Cutting a C₁₆H₁₂ dianion with three hexagons into fragments: lower bounds in the Hubbard model

The neutral parent is C₁₆H₁₂, with the SMILES C=C1C=CC=C2C(=C)C3=CC=CC=C3C=C12. Its 16 carbons, numbered in that order, have one π orbital each, and the 18 bonds are 1–2–…–8, 9–10–…–16, 2–16, 6–16, 7–9 and 9–14. The Hamiltonian is H = −t Σ hᵢⱼ + U Σ nᵢ↑nᵢ↓, where hᵢⱼ = Σσ (c†ᵢσ cⱼσ + h.c.) hops along a bond. Here t = 1 and U = 8, so energies are in units of t.

We bound E₀, the lowest energy of this finite lattice model with 18 π electrons, using interacting pieces of at most six atoms.

Bounds are rounded outwards (lower ones down, upper ones up). Gaps and percentages come from the printed numbers.

From above, the best determinant found, which breaks spin symmetry with |n↑ − n↓| up to 0.96, gives 9.504 and a matrix-product state of bond dimension 200 gives E₀ ≤ 6.955, with a hopping energy of −13.1. For a lower bound, put xᵢ = nᵢ − 1 and qᵢ = xᵢ²/2. Since Σxᵢ = 2, the on-site terms equal 8Σqᵢ + 8, and any multiple μ(Σxᵢ − 2) can be subtracted. If H is cut into pieces, E₀ is at least the sum of their lowest eigenvalues, each taken over all electron numbers N and spins S (Anderson's bound).

Start with the bonds. Each term is shared equally among those of the 18 pieces that contain it. Here μ = 3.6, which leaves a constant of 15.2. Like pieces share a row.

piece | how many | N, S | energy ≥
−h₁₂ + 8q₁ + (8/3)q₂ − 3.6x₁ − 1.2x₂ | 2 | 2, 0 | −0.775
−h₂₃ + (8/3)q₂ + 4q₃ − 1.2x₂ − 1.8x₃ | 6 | 2, 0 | −0.953
−h₂,₁₆ + (8/3)(q₂ + q₁₆) − 1.2(x₂ + x₁₆) | 5 | 2, 0 | −1.071
−h₃₄ + 4(q₃ + q₄) − 1.8(x₃ + x₄) | 5 | 2, 0 | −0.829

So E₀ ≥ 15.2 − 2×0.775 − 6×0.953 − 5×1.071 − 5×0.829 = −1.568. The pieces' ground states disagree: ⟨q₂⟩ is 0.074 in {1, 2} but 0.111 in {2, 16} (the trial state has 0.119). Moving a little of a term to the piece where it contributes the higher energy raises the sum.

The next table tunes the shares, then adds a free-electron piece that spans the whole graph (its minimum is −Σ|one-electron levels|), and then lets overlapping pieces trade terms Sᵢ·Sⱼ, xᵢxⱼ and longer hops that cancel in the sum. Each entry has its own tuned μ. A piece that lies inside a larger one is dropped. A linking piece is a bond that those rings miss, with its neighbours if that makes at most six.

pieces | how many | atoms in each | equal | tuned | free piece | trades | gap/hopping energy | seconds
bonds | 18 | 2 | −1.46 | −1.30 | 0.30 | 0.30 | 51% | 4.0
stars (an atom and its neighbours) | 14 | 3–4 | 3.94 | 4.91 | 4.91 | 4.92 | 16% | 6.1
connected triples | 26 | 3 | 2.66 | 3.35 | 3.35 | 3.71 | 25% | 12
hexagons with linking pieces | 5 | 4–6 | 5.30 | 5.72 | 5.72 | 5.77 | 9.0% | 19
connected sets of four | 43 | 4 | 3.13 | 5.21 | 5.21 | 5.27 | 13% | 110
bonds with all their neighbours | 16 | 4–6 | 4.29 | 5.63 | 5.63 | 5.77 | 9.0% | 66

For the bonds with all their neighbours, the three steps remove 50%, 0% and 5% of the equal shares' gap.

Here is a whole certificate on the hexagons with linking pieces, with the shares from the column “tuned” rounded. Here μ = 2.6, which leaves a constant of 13.2. A piece's slack is its mean in the trial state less its bound.

piece | copies | N, S | energy ≥ | slack
−h₁₂ − 0.5(h₂₃ + h₂,₁₆) + 8q₁ + 5.6q₂ + 1.3(q₃ + q₁₆) − 2.6x₁ − 1.9x₂ − 0.4(x₃ + x₁₆) | 1 | 4, 1 | −0.827 | 0.126
−0.5(h₂₃ + h₂,₁₆ + h₆,₁₆) − (h₃₄ + h₄₅ + h₅₆) + 2.4q₂ + 6.7q₃ + 8(q₄ + q₅) + 4.2q₆ + 2.5q₁₆ − 0.7x₂ − 2.2x₃ − 2.6(x₄ + x₅) − 1.6x₆ − 0.8x₁₆ | 1 | 7, 1/2 | −1.858 | 0.241
−0.7(h₆₇ + h₇₉) − h₇₈ + 1.9q₆ + 6.5q₇ + 8q₈ + 2.2q₉ − 0.5x₆ − 2.1x₇ − 2.6x₈ − 0.7x₉ | 1 | 4, 1 | −0.984 | 0.253
−0.3(h₆₇ + h₇₉) − 0.5h₆,₁₆ − 0.4h₉,₁₄ − (h₁₄,₁₅ + h₁₅,₁₆) + 1.9q₆ + 1.5q₇ + 1.3q₉ + 3.8q₁₄ + 8q₁₅ + 4.2q₁₆ − 0.5(x₆ + x₇) − 0.4x₉ − 1.3x₁₄ − 2.6x₁₅ − 1.4x₁₆ | 1 | 7, 1/2 | −1.698 | 0.430
−(h₉,₁₀ + h₁₀,₁₁ + h₁₁,₁₂ + h₁₂,₁₃ + h₁₃,₁₄) − 0.6h₉,₁₄ + 4.5q₉ + 8(q₁₀ + q₁₁ + q₁₂ + q₁₃) + 4.2q₁₄ − 1.5x₉ − 2.6(x₁₀ + x₁₁ + x₁₂ + x₁₃) − 1.3x₁₄ | 1 | 6, 0 | −2.182 | 0.253

So E₀ ≥ 13.2 − 0.827 − 1.858 − 0.984 − 1.698 − 2.182 = 5.651. The slacks add up to 1.303, which is this certificate's gap up to rounding, and 33% of that lies in the piece on {6, 7, 9, 14, 15, 16}. The best entry in the table of all the cuts gives 5.77 ≤ E₀ ≤ 6.955.